Which orbitals give the best lower bound from a few operators: 6 electrons in 5 orbitals of vinyl chloride

Vinyl chloride (C₂H₃Cl, SMILES C=CCl, with its heavy atoms numbered from the left). Bond lengths in Å: C1–C2 1.32; C1–H4 1.08. We keep 6 electrons in 5 localized RHF/cc-pVDZ orbitals, and freeze the other 26. Filled in the mean field: 1 = σ(C1–H4), 2 = p(Cl), 3 = π(C1–C2). Empty: 4 = π*(C1–C2), 5 = σ*(C1–H4).

Let a_p and b_p remove an up and a down electron from orbital p, and E_pq = a_p†a_q + b_p†b_q. Then H = Σ h_pq E_pq + ½ Σ (pq|rs) (E_pq E_rs − δ_qr E_ps) is defined by these rounded integrals, with h_pq = h_qp and (pq|rs) = (qp|rs) = (rs|pq). Any others are set to zero. That can drop small repulsion integrals, apart from their mean field, which we add to h. With that and the rounding, this H is only a model of the active space. Energies are in millihartree.
h11 = −2455, h22 = −1774, h33 = −2063, h44 = −1800, h55 = −1549, h15 = −183, h23 = −42, h24 = 65, h34 = −104
(11|11) = 701, (11|22) = 162, (11|33) = 372, (11|44) = 397, (11|55) = 643, (22|22) = 519, (22|33) = 234, (22|44) = 245, (22|55) = 164, (33|33) = 458, (33|44) = 464, (33|55) = 369, (44|44) = 496, (44|55) = 394, (55|55) = 644
(13|13) = 17, (14|14) = 24, (15|15) = 153, (23|23) = 5, (24|24) = 14, (34|34) = 134, (35|35) = 11, (45|45) = 18
(11|15) = 7, (11|23) = −18, (11|24) = −34, (11|34) = 107, (22|15) = 21, (22|23) = 9, (22|24) = 44, (22|34) = −42, (33|15) = 73, (33|24) = −33, (33|34) = −6, (44|15) = 86, (44|24) = −35, (44|34) = −4, (55|15) = −4, (55|23) = −17, (55|24) = −33, (55|34) = 105
(12|13) = −3, (12|14) = −4, (12|35) = −2, (12|45) = −3, (13|14) = 19, (13|25) = −2, (13|35) = 12, (13|45) = 15, (14|25) = −2, (14|35) = 14, (14|45) = 18, (15|23) = −5, (15|24) = −9, (15|34) = 35, (23|34) = −20, (24|34) = −6, (25|35) = −2, (25|45) = −2, (35|45) = 14

E₀ is the lowest energy of this finite-basis H for 6 electrons with total spin 0. ⟨H⟩ is linear in the moments γ_pq = ⟨E_pq⟩ and Γ(pq|rs) = ⟨E_pq E_rs⟩ − δ_qr γ_ps, the spin-free one- and two-electron reduced density matrices (RDMs). As H is real, we can take the state to be real, with γ_pq = γ_qp and Γ(pq|rs) = Γ(rs|pq) = Γ(qp|sr). Minimizing ⟨H⟩ over all values of the moments that meet a chosen set of necessary conditions is a semidefinite program, and gives a lower bound (the variational 2-RDM method, or bootstrap).

Our operators are the excitations E_pq, the triplet excitations M_pq = √6 b_p†a_q, the singlet pairs S_pq = b_q a_p + b_p a_q, the triplet pairs T_pq = √6 a_q a_p, the hole pairs S† and T†, and c_p = √2 a_p and c†. The square roots only clear fractions. Averaging a state over all directions of its spin leaves γ and Γ unchanged, so we always do so, for trial states too. Then γ and Γ determine the averages of our operators' products. Normal ordering gives
⟨E_pq†E_rs⟩ = δ_pr γ_qs + Γ(qp|rs)
⟨S_pq†S_rs⟩ = Γ(pr|qs) + Γ(ps|qr)

The N-representability conditions that we impose are:
- Sum rules, two for the number of electrons and one for the total spin: Σ γ_pp = 6, Σ_r Γ(pq|rr) = 5γ_pq and Σ_r Γ(pr|rq) = −γ_pq.
- Box bounds: 0 ≤ γ_pp ≤ 2, 0 ≤ Γ(pp|qq) ≤ 4, and any other γ is within ±1 and Γ within ±2.
- ⟨A†A⟩ ≥ 0 for each single operator A above.
- The square O†O has ⟨O†O⟩ ≥ 0 for every real combination O of the operators in a chosen basis, so that their moment matrix ⟨A†B⟩ is positive semidefinite. It has a block for each type of operator, and the constant 1 counts as type E. Complete blocks give the P (S, T), Q (S†, T†) and G (E, M) conditions.

This H is small enough to diagonalize, so we do that first. To make a trial state, we take the main kets of the exact lowest state, and optimize and round their amplitudes. This trial state, which we don't normalize, gives an upper bound. In its kets, pq creates the singlet pair a_p†b_q† + a_q†b_p†, and pp creates a_p†b_p†.
ψ = 200|11 22 33⟩ − 39|11 22 44⟩ − 17|22 33 55⟩ − 4|11 23 44⟩ + 4|13 22 45⟩ − 3|22 33 44⟩ + 3|22 44 55⟩ − 2|11 33 44⟩ + |15 24 33⟩
Its energy is U ≈ −7919.927, and its correlation energy, counted from its first ket, is 42. The orbitals hold 1.98, 2.00, 1.92, 0.08 and 0.02 electrons. By the gap we mean U minus the lower bound, and by a gain or loss a rise or fall of the lower bound. We also solve with complete blocks beforehand, and use that bound and E₀ to judge our progress and decide when to stop.

We start with these operators in the basis:
Complete blocks: M, S†, T, T†
The bound is then −7944.62.

A complete block is the same condition in any orbitals, but a few operators are not, and nor are the box bounds. We add up to 10 operators in these orbitals, and then start again in delocalized orbitals that span the same space. To set that budget, we made a first run in each set of orbitals, not shown here. Each could go past 9 operators while its gap was still large, but had to stop once it had 21 or more. They added 10 and 10 respectively. We took the smallest number, but at least 9. At each step we look for single operators or small groups that would rule out the current minimizer, and shortlist them, mainly by cheap estimates that use ψ. We try each candidate by solving again, and keep the one that raises the bound most per operator. Those that we show or work through are picked afterwards: the winner, and a sample that favours large gains and violations. Choices are made before rounding, and ties or very near ties are broken arbitrarily. Gains, losses and computed bounds follow from the rounded gaps, so a very small gain or loss shows as zero. Moments, matrix entries, weights and other diagnostics are each rounded from unrounded values, so they can disagree in the last digits, or show as zero when small. Numbers are computed in floating point unless they are called proved. Proved bounds are rounded outwards, and the windows between them come from the printed numbers, as do percentages. By the minimizer we mean the optimal moments, taken near their analytic centre if they aren't unique.

The dual solution is a certificate: it writes ⟨H⟩ as the bound plus nonnegative terms, such as weighted squares. A term's slack is its value in ψ, so the slacks add up to the gap and show where the bound, or ψ, falls short. In a tight certificate, an operator's square can therefore have a large weight only if the operator nearly annihilates ψ. A certificate's split into squares isn't unique, so squares that we quote in different places can come from different splits. If a square averages to −v at the minimizer, forcing it up to zero should raise the bound by about kv²/2, where k is its stiffness. A new operator often gains more than that, since it allows other squares too. One extra solve gives the stiffness of every square: 1/k = gᵀ(∇²Φ)⁻¹g, where g is the gradient of that average with respect to the independent moments, and Φ = −μ Σ log det is the interior-point solver's barrier, summed over the blocks and scalar inequalities, at the central path's point with μ = gap/200.

Step 1. The gap is 24.69. We try 9 candidates, and show 4.
Slack in each block or other part of the certificate, leaving out any that rounds to zero: M 18.1, S† 3.5, T† 3.1.
Terms with most slack, taking at most one from each block: the square of M35 − 0.58 M45 + 0.27 M14 − 0.24 M25 + … with weight 73 has 9; the square of S11† − 0.38 S15† + 0.32 S23† − 0.18 S24† + … with weight 184 has 3.2; the square of T13† − 0.67 T12† − 0.65 T25† + 0.64 T14† + … with weight 18 has 3.0.
add | lowest eigenvector of the enlarged matrix | eigenvalue −v | eigenvector's square in ψ | k | kv²/2 | gain
E15, E34, E43 | 0.8 E15 + 0.5 E34 + 0.3 E43 | −0.17 | 0.084 | 830 | 12 | 12.61
E15, E43 | E15 + 0.3 E43 | −0.11 | 0.13 | 990 | 6.0 | 8.27
E15, E43, E51 | E15 + 0.3 E43 + 0.1 E51 | −0.15 | 0.12 | 830 | 9.3 | 15.51
E34, E51 | E34 + 0.3 E51 | −0.080 | 0.19 | 550 | 1.8 | 1.99
We keep E15, E43 and E51. To see why E15 and E51 go together, note that E15|22 33 55⟩ = E51|11 22 33⟩. These kets have amplitudes −17 and 200 in ψ, so they cancel in E15 + 0.085 E51. Its square averages to 0.0010 in ψ, against 0.015 for E15 alone. The new certificate has E51 in the square of E15 + 0.12 E51 + 0.07 E43, with weight 337, and its cross terms with E51 supply 78 of the coefficient 153 of Γ(15|15) in ⟨H⟩.

Step 2. The gap is 9.18. We try 16 candidates, and show 6.
Terms with most slack: the square of M45 − 0.23 M31 − 0.17 M35 + 0.12 M21 + … with weight 70 has 4.0; the square of E15 + 0.12 E51 + 0.07 E43 with weight 337 has 2.1.
(a) The minimizer has Γ(15|15) = −0.23 (−0.17 in ψ; coefficient 153 in ⟨H⟩, counting every term with this moment), Γ(55|55) = 0.0107 (0.0142 in ψ) and Γ(11|11) = 1.96. For O = S55 + 0.1 S11,
⟨O†O⟩ = 2Γ(55|55) + 0.02Γ(11|11) + 0.4Γ(15|15) = 0.021 + 0.039 − 0.092 = −0.032, against 0.0010 in ψ.
Adding S11 and S55 would give the enlarged matrix the lowest eigenvalue −0.030, whose eigenvector's square has stiffness 2000, which suggests a gain of 0.90. They gain 1.00.
(b) The minimizer has Γ(35|45) = −0.0068 (0.000 in ψ; coefficient 28 in ⟨H⟩), Γ(33|44) = 0.0051 and Γ(34|43) = −0.0020. For O = S34 + 0.5 S55,
⟨O†O⟩ = [Γ(33|44) + Γ(34|43)] + 0.5Γ(55|55) + 2Γ(35|45) = 0.0031 + 0.0054 − 0.0136 = −0.0051, against 0.0093 in ψ.
Adding S34 and S55 would give eigenvalue −0.0041 and stiffness 1400, so we expect 0.01. They gain 0.01.
(c) The minimizer has Γ(15|34) = −0.12 (−0.04 in ψ; coefficient 70 in ⟨H⟩) and Γ(15|43) = −0.02 (0.01 in ψ; coefficient 70 in ⟨H⟩). For A = E15, B = E34, C = E43 and D = E51,
⟨A†A⟩ = γ55 + Γ(15|51) = 0.034
⟨A†B⟩ = Γ(15|43) = −0.024, ⟨B†B⟩ = γ44 + Γ(34|43) = 0.083
⟨A†C⟩ = Γ(15|34) = −0.12, ⟨B†C⟩ = Γ(34|34) = −0.38, ⟨C†C⟩ = γ33 + Γ(34|43) = 1.92
⟨A†D⟩ = Γ(15|15) = −0.23, ⟨B†D⟩ = Γ(15|34) = −0.12, ⟨C†D⟩ = Γ(15|43) = −0.02, ⟨D†D⟩ = γ11 + Γ(15|51) = 1.97
So O = A + B + 0.3C + 0.2D has ⟨O†O⟩ = −0.12, against 0.035 in ψ.
Adding E34 would give eigenvalue −0.061 and stiffness 910, so we expect 1.7. It gains 1.88.
Gains from other candidates: E24 → 1.15; S11, S15 and S55 → 1.66; S33 and S44 → 0.49.
We keep E34, which moves an electron from π*(C1–C2) to π(C1–C2). Since E34 puts an electron into the nearly full π(C1–C2), it nearly annihilates ψ, and its square averages to only 0.075 there. The new certificate has E34 in the square of E15 + 0.13 E34 + 0.11 E51 + 0.07 E43, with weight 256, and its cross terms with E34 supply 65 of the coefficient 70 of Γ(15|43) in ⟨H⟩.

Step 3. The gap is 7.30. We try 22 candidates, and show 9.
(a) The minimizer has Γ(15|15) = −0.217 (−0.17 in ψ; coefficient 153 in ⟨H⟩), Γ(55|55) = 0.0108 (0.0142 in ψ) and Γ(11|11) = 1.97. For O = S55 + 0.1 S11,
⟨O†O⟩ = 2Γ(55|55) + 0.02Γ(11|11) + 0.4Γ(15|15) = 0.022 + 0.039 − 0.087 = −0.026, against 0.0010 in ψ.
Adding S11 and S55 would give eigenvalue −0.026 and stiffness 2500, so we expect 0.85. They gain 1.05.
(b) The minimizer has Γ(15|15) = −0.22 (−0.17 in ψ; coefficient 153 in ⟨H⟩) and Γ(15|43) = 0.028 (0.011 in ψ; coefficient 70 in ⟨H⟩). For A = E15, B = E34, C = E44 and D = E51,
⟨A†A⟩ = γ55 + Γ(15|51) = 0.0282
⟨A†B⟩ = Γ(15|43) = 0.0276, ⟨B†B⟩ = γ44 + Γ(34|43) = 0.078
⟨A†C⟩ = Γ(15|44) = −0.0148, ⟨B†C⟩ = Γ(34|44) = 0.006, ⟨C†C⟩ = γ44 + Γ(44|44) = 0.14
⟨A†D⟩ = Γ(15|15) = −0.2168, ⟨B†D⟩ = Γ(15|34) = −0.094, ⟨C†D⟩ = Γ(15|44) = −0.015, ⟨D†D⟩ = γ11 + Γ(15|51) = 1.97
So O = A − 0.2B + 0.1C + 0.1D has ⟨O†O⟩ = −0.0017, against 0.0031 in ψ.
Adding E44 would give eigenvalue −0.0018 and stiffness 23000, so we expect 0.04. It gains 0.09.
Gains from other candidates: E13, E31 and E54 → 0.06; E24 → 0.50; E42 → 0.49; S11, S15 and S55 → 1.27; S11, S44 and S55 → 1.49; S15 and S55 → 0.11; S33 and S44 → 0.27.
We keep S11 and S55. Note that S55|22 33 55⟩ = S11|11 22 33⟩. These kets have amplitudes −17 and 200 in ψ, so they cancel in S55 + 0.085 S11. Its square averages to 0.00003 in ψ, against 0.028 for S55 alone. The new certificate has S11 in the square of S55 + 0.1 S11, with weight 98, and its cross terms with S11 supply 39 of the coefficient 153 of Γ(15|15) in ⟨H⟩.

In tables, O combines the new operators, and perhaps some already in the basis, so that its square has a negative average at the minimizer.

Steps 4 to 6, showing only what we keep:
step | gap | add | O | ⟨O†O⟩ | in ψ | gain
4 | 6.25 | E24 | E24 − 0.6 E15 − 0.1 E51 | −0.0089 | 0.0056 | 0.63
5 | 5.62 | S44 | S55 + 0.3 S44 + 0.1 S11 | −0.012 | 0.014 | 0.45
6 | 5.17 | E13, E54 | E13 + 0.5 E54 | −0.018 | 0.015 | 0.89

With 10 operators added, the bound is −7924.21 and the gap is 4.28.

The sum-of-squares certificate for the conditions that we chose, rounded to rational numbers and verified in exact arithmetic, proves E₀ ≥ −7924.21. These are some of its main squares:
weight | operator | slack
193 | E15 − 0.24 E24 + 0.22 E34 + 0.11 E51 + … | 0.63
111 | S34† − 0.57 S33† + 0.26 S24† + 0.21 S11† + … | 0.08
64 | M34 − 0.55 M33 − 0.45 M11 + 0.38 M15 + … | 0.10
Since E15 takes an electron from the nearly empty σ*(C1–H4), it nearly annihilates ψ, and its square averages to only 0.015 there.

With the trial state, we have proved −7924.21 ≤ E₀ ≤ −7919.92, a window of 4.29, or 10% of ψ's correlation energy. Our earlier diagonalization gave E₀ ≈ −7920.20, so the lower bound is off by 4.01 and the upper by 0.28.

Now take delocalized orbitals. In terms of the first set of orbitals χ, they are:
1 = σ(C1–H4) ≈ χ1
2 = p(Cl) + π(C1–C2) ≈ 0.83χ2 + 0.56χ3
3 = p(Cl) − π(C1–C2) ≈ 0.56χ2 − 0.83χ3
4 = π*(C1–C2) ≈ χ4
5 = σ*(C1–H4) ≈ χ5
The integrals are rounded afresh, so E₀ may change a little:
h11 = −2454, h22 = −1902, h33 = −1934, h44 = −1800, h55 = −1548, h15 = −183, h23 = 150, h24 = −4, h34 = 123
(11|11) = 701, (11|22) = 211, (11|33) = 323, (11|44) = 397, (11|55) = 643, (22|22) = 407, (22|33) = 336, (22|44) = 313, (22|55) = 213, (33|33) = 367, (33|44) = 396, (33|55) = 321, (44|44) = 496, (44|55) = 394, (55|55) = 644
(12|12) = 3, (13|13) = 15, (14|14) = 24, (15|15) = 153, (23|23) = 107, (24|24) = 46, (25|25) = 2, (34|34) = 102, (35|35) = 10, (45|45) = 18
(11|15) = 7, (11|23) = −91, (11|24) = 32, (11|34) = −107, (22|15) = 33, (22|23) = 59, (22|24) = −10, (22|34) = 52, (33|15) = 61, (33|23) = −34, (33|24) = −7, (33|34) = −6, (44|15) = 86, (44|23) = −101, (44|24) = −31, (44|34) = −17, (55|15) = −4, (55|23) = −89, (55|24) = 32, (55|34) = −105
(12|13) = −7, (12|14) = 8, (12|25) = 2, (12|35) = −4, (12|45) = 6, (13|14) = −18, (13|25) = −4, (13|35) = 10, (13|45) = −14, (14|25) = 6, (14|35) = −13, (14|45) = 18, (15|23) = −22, (15|24) = 13, (15|34) = −34, (23|24) = 25, (23|34) = 28, (24|34) = −54, (25|35) = −4, (25|45) = 6, (35|45) = −13

As before, we first diagonalize H, solve with complete blocks, and make a trial state:
ψ = 100|11 22 33⟩ − 16|11 22 44⟩ − 9|22 33 55⟩ − 8|11 23 44⟩ − 5|11 33 44⟩ − 2|13 22 45⟩ + |12 33 45⟩ + |22 44 55⟩
Its energy is U ≈ −7916.390, and its correlation energy, counted from its first ket, is 41. The orbitals hold 1.98, 1.98, 1.94, 0.08 and 0.02 electrons.

With the same starting basis, the bound is −7941.91.

Step 1. The gap is 25.52. We try 8 candidates, and show 5.
Terms with most slack: the square of M35 + 0.64 M45 − 0.37 M25 − 0.31 M14 + … with weight 65 has 9; the square of T13† − 0.51 T14† + 0.5 T25† + 0.24 T35† + … with weight 27 has 3.1.
(a) The minimizer has Γ(15|34) = 0.52 (0.04 in ψ; coefficient −68 in ⟨H⟩), γ33 = 1.94, γ44 = 0.08, γ55 = 0.04, Γ(15|43) = 0.01, Γ(15|51) = 0, Γ(34|34) = −0.31 and Γ(34|43) = −0.02. For O = E15 − 0.6 E34 − 0.3 E43,
⟨O†O⟩ = [γ55 + Γ(15|51)] + 0.36[γ44 + Γ(34|43)] + 0.09[γ33 + Γ(34|43)] − 1.2Γ(15|43) − 0.6Γ(15|34) + 0.36Γ(34|34) = 0.04 + 0.02 + 0.17 − 0.01 − 0.31 − 0.11 = −0.20, against 0.092 in ψ.
Adding E15, E34 and E43 would give eigenvalue −0.14 and stiffness 930, so we expect 9.1. They gain 10.78.
(b) The minimizer has γ11 = 1.96 and Γ(15|15) = −0.29. For O = E15 − 0.3 E43 + 0.1 E51,
⟨O†O⟩ = [γ55 + Γ(15|51)] + 0.09[γ33 + Γ(34|43)] + 0.01[γ11 + Γ(15|51)] − 0.6Γ(15|34) + 0.2Γ(15|15) − 0.06Γ(15|43) = 0.040 + 0.173 + 0.020 − 0.312 − 0.058 − 0.001 = −0.138, against 0.15 in ψ.
Adding E15, E43 and E51 would give eigenvalue −0.13 and stiffness 950, so we expect 8.0. They gain 14.91.
Gains from other candidates: E15 and E43 → 7.14; E24 and E51 → 0.38; E34 and E51 → 2.19.
We keep E15, E43 and E51. Note that E15|22 33 55⟩ = E51|11 22 33⟩. These kets have amplitudes −9 and 100 in ψ, so they cancel in E15 + 0.09 E51. Its square averages to 0.0012 in ψ, against 0.017 for E15 alone. The new certificate has E51 in the square of E15 + 0.12 E51 − 0.07 E43, with weight 345, and its cross terms with E51 supply 80 of the coefficient 153 of Γ(15|15) in ⟨H⟩.

Step 2. The gap is 10.61. We try 15 candidates.
Terms with most slack: the square of M45 + 0.22 M31 + 0.16 M35 − 0.15 M25 + … with weight 71 has 4.4; the square of E15 + 0.12 E51 − 0.07 E43 with weight 345 has 2.3.
The off-diagonal moments that lower the minimizer's energy most, relative to ψ, are Γ(15|15) = −0.23 (−0.17 in ψ; coefficient 153 in ⟨H⟩), Γ(15|34) = 0.13 (0.04 in ψ; coefficient −68 in ⟨H⟩), Γ(15|24) = −0.16 (−0.02 in ψ; coefficient 26 in ⟨H⟩) and Γ(15|33) = −0.025 (0.000 in ψ; coefficient 122 in ⟨H⟩).
As a check, we then solve for each operator not yet in block E, with these gains: the constant → 0.01; E11 → 0.01; E12 → 0.00; E13 → 0.00; E14 → 0.00; E21 → 0.00; E22 → 0.01; E23 → 0.01; E24 → 2.53; E25 → 0.00; E31 → 0.00; E32 → 0.01; E33 → 0.02; E34 → 2.00; E35 → 0.00; E41 → 0.00; E42 → 1.43; E44 → 0.01; E45 → 0.00; E52 → 0.00; E53 → 0.00; E54 → 0.00; E55 → 0.49.
The best of these is also the best of our candidates. We keep E24, which moves an electron from π*(C1–C2) to p(Cl) + π(C1–C2). The new certificate has E24 in the square of E15 + 0.19 E24 + 0.11 E51 − 0.07 E43, with weight 310, and its cross terms with E24 supply 14 of the coefficient 26 of Γ(15|24) in ⟨H⟩.

Step 3. The gap is 8.08. We try 22 candidates, and show 8.
(a) The minimizer has Γ(15|15) = −0.218 (−0.17 in ψ; coefficient 153 in ⟨H⟩), Γ(55|55) = 0.010 (0.016 in ψ) and Γ(11|11) = 1.97. For O = S55 + 0.1 S11,
⟨O†O⟩ = 2Γ(55|55) + 0.02Γ(11|11) + 0.4Γ(15|15) = 0.020 + 0.039 − 0.087 = −0.028, against 0.0011 in ψ.
Adding S11 and S55 would give eigenvalue −0.028 and stiffness 2200, so we expect 0.86. They gain 0.95.
(b) The minimizer has Γ(14|14) = −0.05, Γ(44|44) = 0.06 and Γ(45|45) = −0.004. For O = S55 + 0.1 S11 + 0.1 S44,
⟨O†O⟩ = 2Γ(55|55) + 0.02Γ(11|11) + 0.02Γ(44|44) + 0.4Γ(15|15) + 0.4Γ(45|45) + 0.04Γ(14|14) = 0.020 + 0.039 + 0.001 − 0.087 − 0.002 − 0.002 = −0.031, against 0.0027 in ψ.
Adding S11, S44 and S55 would give eigenvalue −0.030 and stiffness 2200, so we expect 1.0. They gain 1.22.
(c) The minimizer has Γ(44|44) = 0.062 (0.078 in ψ). For A = E23, B = E44 and C = E32,
⟨A†A⟩ = γ33 + Γ(23|32) = 0.0291
⟨A†B⟩ = Γ(23|44) = 0.0654, ⟨B†B⟩ = γ44 + Γ(44|44) = 0.141
⟨A†C⟩ = Γ(23|23) = 0.016, ⟨B†C⟩ = Γ(23|44) = 0.065, ⟨C†C⟩ = γ22 + Γ(23|32) = 0.073
So O = A − 0.6B + 0.3C has ⟨O†O⟩ = −0.0059, against 0.0013 in ψ.
Adding E23, E32 and E44 would give eigenvalue −0.0062 and stiffness 25000, so we expect 0.48. They gain 0.81, and separately they gain 0.03, 0.00 and 0.08.
Gains from other candidates: E23 and E44 → 0.36; E23 and E55 → 0.37; E42 → 0.25; E44 → 0.08; E55 → 0.25.
We keep S11 and S55. Note that S55|22 33 55⟩ = S11|11 22 33⟩. These kets have amplitudes −9 and 100 in ψ, so they cancel in S55 + 0.09 S11. Its square averages to 0.00055 in ψ, against 0.031 for S55 alone. The new certificate has S11 in the square of S55 + 0.1 S11, with weight 80, and its cross terms with S11 supply 31 of the coefficient 153 of Γ(15|15) in ⟨H⟩.

Step 4. The gap is 7.13. We try 22 candidates, and show 9.
Slack by part: single operators 0.3, E 1.3, M 3.3, S 0.1, S† 0.8, T† 1.3.
Terms with most slack: the square of M45 + 0.94 M21 + 0.59 M31 − 0.53 M14 + … with weight 23 has 1.3; the square of E15 + 0.24 E24 + 0.1 E51 − 0.07 E43 with weight 302 has 1.3.
(a) The minimizer has Γ(12|45) = −0.024 (−0.011 in ψ; coefficient 12 in ⟨H⟩), Γ(45|54) = −0.008 (0.002 in ψ; coefficient 18 in ⟨H⟩), γ11 = 1.975, γ55 = 0.025 and Γ(12|21) = −1.958. For O = E21 + E45,
⟨O†O⟩ = [γ11 + Γ(12|21)] + [γ55 + Γ(45|54)] + 2Γ(12|45) = 0.0170 + 0.0170 − 0.0480 = −0.0140, against 0.014 in ψ.
Adding E21 and E45 would give eigenvalue −0.0075 and stiffness 17000, so we expect 0.48. They gain 0.53, though neither helps alone.
(b) The minimizer has Γ(15|55) = 0.0044 (0.000 in ψ; coefficient −8 in ⟨H⟩), Γ(15|15) = −0.194 (−0.174 in ψ; coefficient 153 in ⟨H⟩), Γ(11|11) = 1.97, Γ(11|15) = −0.006, Γ(11|55) = 0.000, Γ(15|51) = 0.000 and Γ(55|55) = 0.0190. For O = S15 − S55 − 0.1 S11,
⟨O†O⟩ = [Γ(11|55) + Γ(15|51)] + 2Γ(55|55) + 0.02Γ(11|11) − 4Γ(15|55) − 0.4Γ(11|15) + 0.4Γ(15|15) = 0.0000 + 0.0380 + 0.0394 − 0.0176 + 0.0024 − 0.0776 = −0.0154, against 0.0021 in ψ.
Adding S15 would give eigenvalue −0.0074 and stiffness 8800, so we expect 0.24. It gains 0.38.
(c) The minimizer has Γ(15|15) = −0.194 (−0.174 in ψ; coefficient 153 in ⟨H⟩). For A = S55, B = S11 and C = S24,
⟨A†A⟩ = 2Γ(55|55) = 0.0380
⟨A†B⟩ = 2Γ(15|15) = −0.3870, ⟨B†B⟩ = 2Γ(11|11) = 3.94
⟨A†C⟩ = 2Γ(25|45) = −0.0088, ⟨B†C⟩ = 2Γ(12|14) = 0.001, ⟨C†C⟩ = Γ(22|44) + Γ(24|42) = 0.06
So O = A + 0.1B + 0.1C has ⟨O†O⟩ = −0.0011, against 0.0017 in ψ.
Adding S24 would give eigenvalue −0.0012 and stiffness 18000, so we expect 0.01. It gains 0.04.
Gains from other candidates: E34 → 0.06; E42 → 0.35; S23, S33 and S44 → 0.52; S33, S34 and S44 → 0.52; S33 and S44 → 0.47; S44 → 0.27.
We keep S15, which takes a singlet pair from σ(C1–H4) and σ*(C1–H4). The new certificate has S15 in the square of S55 − 0.54 S15 + 0.09 S11, with weight 79.

Step 5. The gap is 6.75. We try 22 candidates, and show 7.
Off the diagonal, the energy is lowered most by Γ(15|34) = 0.09 (0.04 in ψ; coefficient −68 in ⟨H⟩), Γ(15|15) = −0.193 (−0.174 in ψ; coefficient 153 in ⟨H⟩), Γ(15|44) = −0.012 (0.000 in ψ; coefficient 172 in ⟨H⟩) and Γ(23|55) = 0.012 (0.001 in ψ; coefficient −178 in ⟨H⟩).
add | eigenvector | −v | in ψ | k | kv²/2 | gain
E12, E13, E54 | 0.8 E13 − 0.5 E54 − 0.4 E12 | −0.016 | 0.013 | 6000 | 0.77 | 0.78
E42 | 0.7 E15 + 0.7 E24 + 0.09 E51 + 0.06 E42 + … | −0.0048 | 0.0024 | 17000 | 0.20 | 0.35
S23, S33, S44 | 0.7 S55 + 0.7 S44 + 0.1 S33 − 0.1 S23 + … | −0.057 | 0.0074 | 690 | 1.1 | 0.76
S33, S34, S44 | 0.8 S55 + 0.5 S44 − 0.3 S34 + 0.09 S33 + … | −0.039 | 0.017 | 1200 | 0.91 | 0.82
S33, S44 | 0.8 S55 + 0.5 S44 + 0.1 S33 + 0.09 S11 + … | −0.034 | 0.018 | 1000 | 0.58 | 0.67
S34 | 0.8 S55 − 0.5 S34 + 0.08 S11 + … | −0.014 | 0.0060 | 1100 | 0.11 | 0.26
S44 | S55 + 0.2 S44 + 0.1 S15 + 0.1 S11 | −0.010 | 0.011 | 4900 | 0.25 | 0.39
We keep S44, which takes a singlet pair from π*(C1–C2). The new certificate has S44 in the square of S55 − 0.46 S15 + 0.09 S11 + 0.08 S44, with weight 91.

Step 6. The gap is 6.36. We try 21 candidates, and show 7.
add | eigenvector | −v | in ψ | k | kv²/2 | gain
E13, E54 | 0.9 E13 − 0.5 E54 | −0.0090 | 0.014 | 6400 | 0.26 | 0.37
E21, E45 | 0.7 E45 + 0.7 E21 | −0.0085 | 0.0072 | 25000 | 0.90 | 0.84
E31, E45 | 0.8 E45 − 0.5 E31 | −0.013 | 0.012 | 5500 | 0.46 | 0.54
S23 | S55 + 0.2 S44 + 0.1 S11 − 0.05 S23 + … | −0.0034 | 0.0054 | 9300 | 0.05 | 0.14
S23, S33 | 0.7 S55 + 0.6 S44 + 0.1 S33 − 0.1 S23 + … | −0.031 | 0.0071 | 660 | 0.32 | 0.37
S33 | 0.9 S55 + 0.4 S44 + 0.1 S11 + 0.08 S33 + … | −0.012 | 0.012 | 1600 | 0.12 | 0.28
S33, S34 | 0.9 S55 − 0.4 S34 + 0.3 S44 + 0.09 S11 + … | −0.019 | 0.011 | 970 | 0.18 | 0.43
We keep E21 and E45.

With 10 operators added, the bound is −7921.91 and the gap is 5.52.

The sum-of-squares certificate for the conditions that we chose, rounded to rational numbers and verified in exact arithmetic, proves E₀ ≥ −7921.91. These are some of its main squares:
weight | operator | slack
337 | E15 + 0.25 E24 + 0.1 E51 − 0.07 E43 | 1.1
119 | S55 − 0.39 S15 + 0.09 S11 + 0.06 S44 | 0.2
66 | M34 − 0.55 M24 − 0.45 M44 − 0.3 M22 + … | 0.2

With the trial state, we have proved −7921.91 ≤ E₀ ≤ −7916.39, a window of 5.52, or 13% of ψ's correlation energy. Our earlier diagonalization gave E₀ ≈ −7917.24, so the lower bound is off by 4.67 and the upper by 0.85.

Each set of orbitals has its own trial state, and complete blocks would leave them gaps of 1.831 and 2.407. So to compare them, we give how far each gap is above that:
operators added, at most | localized orbitals | delocalized orbitals
0 | 22.86 | 23.11
2 | 22.86 | 23.11
4 | 5.47 | 5.67
6 | 4.42 | 4.72
8 | 3.34 | 3.95
10 | 2.45 | 3.11